Casimir bounds for Cr₇Ni as a ring of 8

Sites 1…7 are Cr³⁺ (s = 3/2); site 8 is Ni²⁺ (s = 1). H = Σ J Sᵢ·Sⱼ over 8 bonds (model values, cm⁻¹):
J = 48 on 1–8, 7–8
J = 12 on 1–2, 2–3, 3–4, 4–5, 5–6, 6–7
Bound E₀, the lowest of its 49,152 energies, by splitting H into solvable pieces.

Bounds are rounded outwards (lower ones down, upper ones up). Gaps, the slack and its shares come from the printed numbers.

If H is a sum of pieces, E₀ is at least the sum of their lowest eigenvalues. S(A) sums the spins on the sites A, so S(A)² = Σ s(s+1) + 2Σ Sᵢ·Sⱼ. Two such spins of sizes a and b, coupled to c (written a ⊗ b → c), have S(A)·S(B) = [c(c+1) − a(a+1) − b(b+1)]/2. Images are under (1 7)(2 6)(3 5).

Minimizing each bond, E₀ ≥ −6×12×(3/2)×(3/2 + 1) − 2×48×1×(3/2 + 1) = −510. That would need S₂·S(1,3) = −2×3.75 = −7.5, below its minimum −6.

A star is a site with some of its neighbours. A linear program shares the couplings among stars:
  12 S₂·S(1,3) ≥ −12×(3/2)×(3 + 1) = −72; likewise S₆·S(5,7)
  12 S₄·S(3,5) ≥ −12×(3/2)×(3 + 1) = −72
  48 S₈·S(1,7) ≥ −48×1×(3 + 1) = −192
So E₀ ≥ −2×72 − 72 − 192 = −408.

Any state's mean energy bounds E₀ from above. A collinear state with 2, 4, 6, 8 down satisfies every bond and gives −2×72 − 6×27 = −306. In a coupled state Sᵢ acts as gᵢS(A) (projection theorem), with g = 1 at first. Joining A to B adds the energy K times the product S(A)·S(B), where K = Σ J gᵢgⱼ over the bonds between them:
  Align S(1,7) to 3: g = 1/2.
  Align S(4,6) to 3: g = 1/2.
  S(1,7) with S₈, 3 ⊗ 1 → 2: product (6 − 12 − 2)/2 = −4, K = 2×48×(1/2) = 48, energy −192; g scales by (12 − 4)/6 = 4/3 and −1/3.
  S(1,7,8) with S₃, 2 ⊗ 3/2 → 7/2: product (15.75 − 6 − 3.75)/2 = 3, K = 0, energy 0; g scales by (6 + 3)/15.75 = 4/7 and 3/7.
  S(1,3,7,8) with S₂, 7/2 ⊗ 3/2 → 2: product (6 − 15.75 − 3.75)/2 = −6.75, K = 12×(8/21) + 12×(3/7) = 68/7, energy −459/7; g scales by (15.75 − 6.75)/6 = 3/2 and −1/2.
  S(1,2,3,7,8) with S₅, 2 ⊗ 3/2 → 7/2: product (15.75 − 6 − 3.75)/2 = 3, K = 0, energy 0; g scales by (6 + 3)/15.75 = 4/7 and 3/7.
  S(1,2,3,5,7,8) with S(4,6), 7/2 ⊗ 3 → 1/2: product (0.75 − 15.75 − 12)/2 = −13.5, K = 12×(18/49)×(1/2) + 2×12×(3/7)×(1/2) + 12×(16/49)×(1/2) = 456/49, energy −6156/49.
So E₀ ≤ −192 − 459/7 − 6156/49 = −18777/49, with S = 1/2.

method | certified E₀ | relative gap to −393.54
8 bonds | ≥ −510.00 | 30%
+ 8 stars | ≥ −408.00 | 3.7%
+ mixtures of S(A)², S(B)², S(A)·S(B) (0.3 s) | ≥ −408.00 | 3.7%
SDP, ⟨O†O⟩ ≥ 0 for O linear in the spins (16 moments, <0.1 s) | ≥ −532.91 | 35%
SDP, O quadratic (230 moments, 0.3 s) | ≥ −395.47 | 0.49%
collinear | ≤ −306.00 | 22%
coupled | ≤ −383.20 | 2.6%
diagonalization (blocks ≤ 1190, 3 s) | −393.55 to −393.54 | 0

Uncertified ⟨Sᵢ·Sⱼ⟩, averaged over images, in the ground state (coupled state in brackets): −2.78 (−2.39) on 1–2, −1.97 (−2.00) on 1–8, −2.86 (−2.89) on 2–3, −2.87 (−2.69) on 3–4. The last split's slack, −393.54 + 408 = 14.46, divides among its pieces by how far their means in that state (from unrounded correlations) exceed their minima:
piece | mean | minimum | share with images
12 S₂·S(1,3) | −67.6 | −72 | 61%
12 S₄·S(3,5) | −68.8 | −72 | 22%
48 S₈·S(1,7) | −189.53 | −192 | 17%

Diagonalization finds S = 1/2 for the ground state. It puts other total spins, led by 3/2, above −382.84, so at least 10.7 cm⁻¹ higher.